Enclosing the natural occupation numbers of HAlO

HAlO is linear, in the order H–Al–O along z. It has Al–H = 1.57 Å and Al–O = 1.60 Å. Ĥ is the Coulomb Hamiltonian of 10 electrons (12 more are frozen) in 9 orbitals: 5σ² 6σ² 7σ² 2π⁴ of Hartree–Fock (RHF) in cc-pVDZ, and the span of their 4 most occupied MP2 natural virtuals. Its rounded integrals define a finite-basis problem, not the continuum one. Energies are in mEh, with totals counted from E(RHF) = −317.315 Eh. The Fock levels are 5σ −1162 (85% on O), 6σ −565 (51% on H), 7σ −445 (75% on O), 2π −397 (86% on O), 3π 504, 8σ 504 and 9σ 1230. Percentages are uncertified weights of orbitals on atoms and, below, of vectors in excitations i → a of the RHF determinant (only the largest are listed).

ψ is the lowest of 1436 ¹A₁ states (in C₂v), and n₁ ≥ … ≥ n₉ are the eigenvalues of its spin-summed one-electron density matrix. Given sharp floors L under its energy and β under the next level, bound them from the energies E and occupations of trial states φ: Ritz vectors in the Hartree–Fock determinant's Krylov spaces. Bounds are rounded outwards. Widths are taken from the printed bounds; other table entries, intermediate steps and diagnostics use unrounded values.

As an exception, sums of occupations come from their rounded bounds. The margin (±) from Weyl's inequality is rounded up.

The second ¹A₁ level (96% 2π → 3π), rounded down, is β = 381. A verified Cholesky factorization of Ĥ − β plus a rank-one term proves that only ψ lies below it (this step needs the whole matrix, and is not timed below). A converged Temple bound gives L ≈ −148.073. By Eckart, the angle between φ and ψ has sin²θ ≤ (E − L)/(β − L). Half of any orbital's occupation is a probability, sin²α, and no measurement separates two states by more than their angle, so α moves by at most θ. By min–max this holds for each n_k.

Krylov 4 lies 2.0372 above L, so θ ≤ arcsin √(2.0372/529.073) ≈ 0.06210. Its n₆ = 0.0410 has α = 0.1436, so ψ's lies between 2 sin²(0.1436 − θ) and 2 sin²(0.1436 + θ), in [0.013, 0.084]. Its n₅ = 1.9593 has α = 1.4276, so ψ's lies between 2 sin²(1.4276 − θ) and 2 sin²(1.4276 + θ), in [1.916, 1.987]. Weyl's inequality with the trace distance gives only n₆ = 0.0410 ± 0.125, which does not even prove it positive. The last column divides by the uncertified true n₆ = 0.0450.
φ | dimension | ms to find φ | E − L | θ ≤ | true θ (uncertified) | n₅ of φ | of ψ | n₆ of φ | of ψ | width/n₆
RHF | 1 | <0.1 | 148 | 0.558 | 0.26 | 2 | [1.440, 2] | 0 | [0, 0.560] | 12
Krylov 2 | 2 | 17 | 22.9 | 0.210 | 0.11 | 1.9772 | [1.806, 2] | 0.0231 | [0, 0.195] | 4.3
Krylov 4 | 4 | 36 | 2.04 | 0.0621 | 0.038 | 1.9593 | [1.916, 1.987] | 0.0410 | [0.013, 0.084] | 1.6
Krylov 6 | 6 | 59 | 0.292 | 0.0236 | 0.015 | 1.9556 | [1.940, 1.969] | 0.0444 | [0.031, 0.060] | 0.64
Krylov 8 | 8 | 82 | 0.0178 | 0.00580 | 0.0031 | 1.9550 | [1.9515, 1.9585] | 0.0450 | [0.0416, 0.0486] | 0.16
Krylov 12 | 12 | 130 | 6.39×10⁻⁵ | 0.000348 | 0.00021 | 1.9550 | [1.95483, 1.95525] | 0.0450 | [0.04481, 0.04523] | 0.0093

With Krylov 12's θ ≤ 0.000348:
occupation | φ's natural orbital | in φ | α | in ψ
n₁ | 92% 6σ | 1.99922 | 1.55108 | [1.999195, 1.999250]
n₂ | 91% 5σ | 1.98787 | 1.49282 | [1.98775, 1.98798]
n₃ | 86% 7σ | 1.96069 | 1.43014 | [1.96049, 1.96089]
n₄, n₅ | 100% 2π | 1.95504 | 1.42029 | [1.95483, 1.95525]
n₆, n₇ | 100% 3π | 0.04502 | 0.15061 | [0.04481, 0.04523]
n₈ | 100% 8σ | 0.04021 | 0.14226 | [0.04001, 0.04041]
n₉ | 100% 9σ | 0.01190 | 0.07720 | [0.01179, 0.01201]

The weak occupations, from n₆ on, add up to [0.1414, 0.1429], while 10 less the others gives [0.1413, 0.1430]. Between 0.02 and 1.98, a common rule for choosing active orbitals, lie n₃ to n₈, and provably no others. Lowering L by 0.1 would widen n₆ to [0.037, 0.054], by 1 to [0.022, 0.075] and by 10 to [0.0003, 0.1606].

Varying Al–O, with new orbitals, Krylov 12 gives:
Al–O | E − L | β − L | θ ≤ | n₅ of φ | of ψ | n₆ of φ | of ψ
1.40 Å | 0.000241 | 621 | 0.000623 | 1.9621 (2π) | [1.96177, 1.96246] | 0.0378 (3π) | [0.03750, 0.03819]
1.60 Å | 6.39×10⁻⁵ | 529 | 0.000348 | 1.9550 (2π) | [1.95483, 1.95525] | 0.0450 (3π) | [0.04481, 0.04523]
1.90 Å | 0.00716 | 389 | 0.00430 | 1.9298 (7σ) | [1.9265, 1.9330] | 0.0726 (8σ) | [0.0693, 0.0759]
2.20 Å | 0.0535 | 301 | 0.0134 | 1.8798 (7σ) | [1.866, 1.893] | 0.1271 (8σ) | [0.114, 0.141]
2.60 Å | 0.148 | 160 | 0.0305 | 1.8755 (7σ) | [1.844, 1.904] | 0.1516 (8σ) | [0.121, 0.186]

So n₆ rises at each step up to 2.20 Å.